A sum of squares for a p-wave superconductor on an infinite decorated chain of four sites per cell

The c are fermion operators, and n = c†c. The number of particles is free. H is the sum of h over all shifts of the site numbers by multiples of 4. Enclose the ground-state energy per cell, e₀, for
  (a) h = 2n₃ + (c₂c₁ + c₃c₁ + c₄c₃ + c₇c₃ − c†₁c₂ − c†₁c₃ − c†₃c₄ − c†₃c₇ + h.c.)
  (b) h = 2n₁ − 2n₂ + 2n₃ + 2n₄ + (2c₂c₁ + 2c₃c₁ + 2c₄c₃ + c₇c₃ − 2c†₁c₂ − c†₁c₃ − c†₃c₄ − c†₃c₇ + h.c.)

Bounds are rounded outwards (lower ones down, upper ones up). Percentages come from the rounded numbers as printed.

(a) The aim is to write the energy as a constant plus squares A†A, whose means cannot be negative. H is unchanged by complex conjugation and shifts. Average the ground state over the group that these generate, and write ≃ between operators that then have equal means. Then h ≃ 2n₃ + 2c₂c₁ + 2c₃c₁ + 2c₄c₃ + 2c₇c₃ − 2c†₁c₂ − 2c†₁c₃ − 2c†₃c₄ − 2c†₃c₇. Take
  A₁ = c₃ + 4c₅ − 3c₆ − 4c₇ + c†₃ + 4c†₅ + 3c†₆ + 2c†₇
    A₁†A₁ = 30 + 12n₇ + (6c₆c₃ + 6c₇c₃ + 24c₆c₅ + 24c₇c₅ + 6c₇c₆ − 6c†₃c₆ − 6c†₃c₇ − 24c†₅c₆ − 24c†₅c₇ + 6c†₆c₇ + h.c.) ≃ 30 + 12n₃ + 48c₂c₁ + 48c₃c₁ + 12c₃c₂ + 12c₆c₃ + 12c₇c₃ − 48c†₁c₂ − 48c†₁c₃ + 12c†₂c₃ − 12c†₃c₆ − 12c†₃c₇
  A₂ = c₂ − 9c₃ + 4c₄ − c₆ + 3c₇ − c†₂ − 3c†₃ − 4c†₄ + c†₆ − 3c†₇
    A₂†A₂ = 36 + 72n₃ − (12c₃c₂ − 48c₄c₃ + 12c₆c₃ − 36c₇c₃ + 12c†₂c₃ + 48c†₃c₄ − 12c†₃c₆ + 36c†₃c₇ + h.c.) ≃ 36 + 72n₃ − 24c₃c₂ + 96c₄c₃ − 24c₆c₃ + 72c₇c₃ − 24c†₂c₃ − 96c†₃c₄ + 24c†₃c₆ − 72c†₃c₇
Let W = 2A₁†A₁ + A₂†A₂, and compare it with the energy term by term:
operator | coefficient in W | in 48h
c†₁c₂ | 2·(−48) = −96 | −96
c†₁c₃ | 2·(−48) = −96 | −96
c†₃c₄ | −96 | −96
c†₃c₇ | 2·(−12) − 72 = −96 | −96
c₂c₁ | 2·48 = 96 | 96
c₃c₁ | 2·48 = 96 | 96
c₄c₃ | 96 | 96
c₇c₃ | 2·12 + 72 = 96 | 96
n₃ | 2·12 + 72 = 96 | 96
c†₃c₆ | 2·(−12) + 24 = 0 | 0
c₆c₃ | 2·12 − 24 = 0 | 0
c†₂c₃ | 2·12 − 24 = 0 | 0
c₃c₂ | 2·12 − 24 = 0 | 0
1 | 2·30 + 36 = 96 | 0
So 48h ≃ W − 96. As ⟨W⟩ ≥ 0, e₀ ≥ −2.

For an upper bound, take the state (unnormalized; a ket lists its sites' occupations, and its own creation operators stand in the order of those sites), repeated every four sites:
  6|1000⟩ + 5|0100⟩ + 2|0010⟩ + 3|0001⟩ + |1110⟩ − 3|1011⟩ − 2|0111⟩ on sites 1, 2, 3 and 4, with ⟨c†₁c₂⟩ = 9/22, ⟨c†₁c₃⟩ = 3/22, ⟨c†₃c₄⟩ = 3/44, ⟨c₂c₁⟩ = 1/44, ⟨c₃c₁⟩ = −7/44, ⟨c₄c₃⟩ = −7/22, ⟨n₃⟩ = 9/44
The blocks are created one after another. Between two of them, hopping and pairing have mean 0, and densities are independent. This gives −2·(9/22) − 2·(3/22) − 2·(3/44) = −27/22 from the hopping, 2·(1/44) + 2·(−7/44) + 2·(−7/22) = −10/11 from the pairing and 2·(9/44) = 9/22 from the site terms. So ⟨h⟩ = −19/11 ≤ −1.7272.

Hence −2 ≤ e₀ ≤ −1.7272, a gap of 13% of the energy that the trial state gains by hopping and pairing (2.136). A ring of 12 sites gives −1.962 (uncertified).

(b) Average as before. Then h ≃ 2n₁ − 2n₂ + 2n₃ + 2n₄ + 4c₂c₁ + 4c₃c₁ + 4c₄c₃ + 2c₇c₃ − 4c†₁c₂ − 2c†₁c₃ − 2c†₃c₄ − 2c†₃c₇. Take
  A₁ = 8c₁ − 3c₂ − 4c₃ + 3c†₁ + 5c†₂ + 3c†₃
    A₁†A₁ = 43 + 55n₁ − 16n₂ + 7n₃ + (49c₂c₁ + 36c₃c₁ + 11c₃c₂ − 39c†₁c₂ − 41c†₁c₃ − 3c†₂c₃ + h.c.) ≃ 43 + 55n₁ − 16n₂ + 7n₃ + 98c₂c₁ + 72c₃c₁ + 22c₃c₂ − 78c†₁c₂ − 82c†₁c₃ − 6c†₂c₃
  A₂ = 2c₁ + 9c₃ − 3c₄ − 3c₇ − 2c†₁ + 3c†₃ + 3c†₄ + 3c†₇
    A₂†A₂ = 31 + 72n₃ + (24c₃c₁ + 36c₄c₃ + 36c₇c₃ + 24c†₁c₃ − 36c†₃c₄ − 36c†₃c₇ + h.c.) ≃ 31 + 72n₃ + 48c₃c₁ + 72c₄c₃ + 72c₇c₃ + 48c†₁c₃ − 72c†₃c₄ − 72c†₃c₇
  A₃ = 4c₃ + 3c†₁ + 9c†₂ − c†₃
    A₃†A₃ = 91 − 9n₁ − 81n₂ + 15n₃ − (12c₃c₁ + 36c₃c₂ + 27c†₁c₂ − 3c†₁c₃ − 9c†₂c₃ + h.c.) ≃ 91 − 9n₁ − 81n₂ + 15n₃ − 24c₃c₁ − 72c₃c₂ − 54c†₁c₂ + 6c†₁c₃ + 18c†₂c₃
  A₄ = 2c₄ − c†₃
    A₄†A₄ = 1 − n₃ + 4n₄ + (2c₄c₃ + h.c.) ≃ 1 − n₃ + 4n₄ + 4c₄c₃
Let W = 3A₁†A₁ + 2A₂†A₂ + A₃†A₃ + 36A₄†A₄:
operator | in W | in 72h
c†₁c₂ | 3·(−78) − 54 = −288 | −288
c†₁c₃ | 3·(−82) + 2·48 + 6 = −144 | −144
c†₃c₄ | 2·(−72) = −144 | −144
c†₃c₇ | 2·(−72) = −144 | −144
c₂c₁ | 3·98 = 294 | 288
c₃c₁ | 3·72 + 2·48 − 24 = 288 | 288
c₄c₃ | 2·72 + 36·4 = 288 | 288
c₇c₃ | 2·72 = 144 | 144
n₁ | 3·55 − 9 = 156 | 144
n₂ | 3·(−16) − 81 = −129 | −144
n₃ | 3·7 + 2·72 + 15 + 36·(−1) = 144 | 144
n₄ | 36·4 = 144 | 144
c†₂c₃ | 3·(−6) + 18 = 0 | 0
c₃c₂ | 3·22 − 72 = −6 | 0
1 | 3·43 + 2·31 + 91 + 36 = 318 | 0
So 72h ≃ W − 318 − 12n₁ − 15n₂ − 6c₂c₁ + 6c₃c₂. As ⟨W⟩ ≥ 0 and products of n's have means in [0, 1] and the other terms in [−½, ½], e₀ ≥ (−318 − 12 − 15 − 3 − 3)/72 = −39/8 = −4.875.

For an upper bound, take the state, repeated every four sites:
  2|1000⟩ + 6|0100⟩ + 2|1110⟩ + |1101⟩ − |1011⟩ − 2|0111⟩ on sites 1, 2, 3 and 4, with ⟨c†₁c₂⟩ = 7/25, ⟨c†₁c₃⟩ = ⟨c†₃c₄⟩ = 1/25, ⟨c₂c₁⟩ = 0, ⟨c₃c₁⟩ = −6/25, ⟨c₄c₃⟩ = −7/25, ⟨n₁⟩ = 1/5, ⟨n₂⟩ = 9/10, ⟨n₃⟩ = 9/50, ⟨n₄⟩ = 3/25
This gives −4·(7/25) − 4·(1/25) = −32/25 from the hopping, 4·(−6/25) + 4·(−7/25) = −52/25 from the pairing and 2·(1/5) − 2·(9/10) + 2·(9/50) + 2·(3/25) = −4/5 from the site terms. So ⟨h⟩ = −4.16.

Hence −4.875 ≤ e₀ ≤ −4.16, a gap of 21% of the energy that the trial state gains by hopping and pairing (3.36). A ring of 12 sites gives −4.364.